Building the Kantorovich potential of four electrons on 9 sites of a triangular lattice

A finite lattice model has four electrons, at most two per site. Along two unit vectors at 60°, the sites are A (2,0), B (2,1), C (1,2), D (2,2), E (0,3), F (1,3), G (2,3), H (0,4), J (1,4):

   A
    B
   C D
  E F G
   H J

The Coulomb pair energy 60/r is rounded to w = 60, 35, 30, 23, 20, 17, 17 at squared distances r² = 1, 3, 4, 7, 9, 12, 13. A pair on one site has w = 90. The mean occupations are ρ = A 0.3, B 0.5, C 0.5, D 0.4, E 0.4, F 0.5, G 0.4, H 0.3, J 0.7. A plan is a mixture of configurations (lists of occupied sites) with these means, and V is the least mean repulsion of any plan. No quantum state with these occupations has less.

The pair energies are
   A  B  C  D  E  F  G  H  J
A 90 60 35 30 23 23 20 17 17
B    90 60 60 30 35 30 23 23
C       90 60 60 60 35 35 30
D          90 35 60 60 30 35
E             90 60 30 60 35
F                90 60 60 60
G                   90 35 60
H                      90 60
J                         90

Given any potential u on the sites, call a configuration's repulsion minus its sum of u its net energy. If c is the lowest of the 414 net energies, averaging gives V ≥ c + Σ u_i ρ_i. Start from u = 0. The lowest configuration is ADEJ, so V ≥ c = 30 + 23 + 17 + 35 + 35 + 35 = 175.

If every lowest configuration has at most k electrons in a set S, but ρ(S) > k, raising u on S by δ gains δ(ρ(S) − k), until a fuller configuration ties. Each step scans many sets for an S with a large gain. It lists the configurations that are lowest, then one that ties with them soonest and its present net energy. A site written twice counts double, and is raised by 2δ.
1. S = BCDF has ρ = 1.9 but gets 1 from ADEJ. ACDH has 2 there, at 207, so δ = 32. Now u = (0, 32, 32, 32, 0, 32, 0, 0, 0), c = 143, V ≥ 203.8.
2. S = BCEFGJ has ρ = 3 but gets at most 2 from ACDH, ACDJ, ADEJ. ABFJ has 3 there, at 218 − 32 − 32 = 154, so δ = 11. Now u = (0, 43, 43, 32, 11, 43, 11, 0, 11), c = 121, V ≥ 214.8.
3. S = CDEFGHJ has ρ = 3.2 but gets at most 3 from ABFJ, ACDJ, ADEJ, BCGH, BDEJ. CDEJ has 4 there, at 255 − 43 − 32 − 11 − 11 = 158, so δ = 37. Now u = (0, 43, 80, 69, 48, 80, 48, 37, 48), c = 10, V ≥ 222.2.
4. S = FGJ has ρ = 1.6 but gets 1 from ACDJ, ADEJ, BCGH, BDEJ, CDEJ. ACFJ has 2 there, at 225 − 80 − 80 − 48 = 17, so δ = 7. Now u = (0, 43, 80, 69, 48, 87, 55, 37, 55), c = 3, V ≥ 226.4.
5. S = DFG has ρ = 1.3 but gets 1 from ACDJ, ACFJ, ADEJ, BCFJ, BCGH, BDEJ, CDEJ. ACFG has 2 there, at 233 − 80 − 87 − 55 = 11, so δ = 8. Now u = (0, 43, 80, 77, 48, 95, 63, 37, 55), c = −5, V ≥ 228.8.
6. S = DFGHJ has ρ = 2.3 but gets 2 from ACDJ, ACFG, ACFJ, ADEJ, BCFJ, BCGH, BDEJ, CDEJ. ADFJ has 3 there, at 225 − 77 − 95 − 55 = −2, so δ = 3. Now u = (0, 43, 80, 80, 48, 98, 66, 40, 58), c = −11, V ≥ 229.7.
7. S = EFGHJ has ρ = 2.3 but gets at most 2 from ACDJ, ACFG, ACFJ, ADEJ, ADFJ, BCFJ, BCGH, BDEJ, CDEJ, CDFJ, CDGH. BEFG has 3 there, at 245 − 43 − 48 − 98 − 66 = −10, so δ = 1. Now u = (0, 43, 80, 80, 49, 99, 67, 41, 59), c = −13, V ≥ 230.
8. S = GJ has ρ = 1.1 but gets 1 from ACFG, ACFJ, ADEJ, ADFJ, BCFJ, BCGH, BDEJ, BEFG, CDEJ, CDFJ, CDGH. BCGJ has 2 there, at 238 − 43 − 80 − 67 − 59 = −11, so δ = 2. Now u = (0, 43, 80, 80, 49, 99, 69, 41, 61), c = −15, V ≥ 230.2.
9. S = EFHHJ has ρ = 2.2 but gets at most 2 from ACFG, ACFJ, ADEJ, ADFJ, BCFJ, BCGH, BCGJ, BDEJ, BEFG, CDEJ, CDFJ, CDGH. CDHJ has 3 there, at 250 − 80 − 80 − 41 − 61 = −12, so δ = 3. Now u = (0, 43, 80, 80, 52, 102, 69, 47, 64), c = −21, V ≥ 230.8.
10. S = GJ has ρ = 1.1 but gets 1 from ACFJ, ADEJ, ADFJ, BCFJ, BCGH, BDEJ, BEFG, CDEJ, CDFJ, CDGH, CDHJ. BEGJ has 2 there, at 208 − 43 − 52 − 69 − 64 = −20, so δ = 1. Now u = (0, 43, 80, 80, 52, 102, 70, 47, 65), c = −22, V ≥ 230.9.

The lowest configurations can now be mixed into ρ, and such a plan attains the bound:
probability | configuration | repulsion | sum of u
0.2 | BEFG | 30 + 35 + 30 + 60 + 30 + 60 = 245 | 267
0.2 | CDHJ | 60 + 35 + 30 + 30 + 35 + 60 = 250 | 272
0.1 | ACFJ | 35 + 23 + 17 + 60 + 30 + 60 = 225 | 247
0.1 | ADEJ | 30 + 23 + 17 + 35 + 35 + 35 = 175 | 197
0.1 | ADFJ | 30 + 23 + 17 + 60 + 35 + 60 = 225 | 247
0.1 | BCFJ | 60 + 35 + 23 + 60 + 30 + 60 = 268 | 290
0.1 | BCGH | 60 + 30 + 23 + 35 + 35 + 35 = 218 | 240
0.1 | BEGJ | 30 + 30 + 23 + 30 + 35 + 60 = 208 | 230
Hence V = 0.2·245 + 0.2·250 + 0.1·225 + 0.1·175 + 0.1·225 + 0.1·268 + 0.1·218 + 0.1·208 = 230.9, which is 157.16 below the mean field, ½Σ_ij w_ij ρ_i ρ_j = 388.06. Relative to that 157.16, the gap was 36% initially, 10% after step 2, 1.3% after step 5, 0.45% after step 8 and 0.064% after step 9.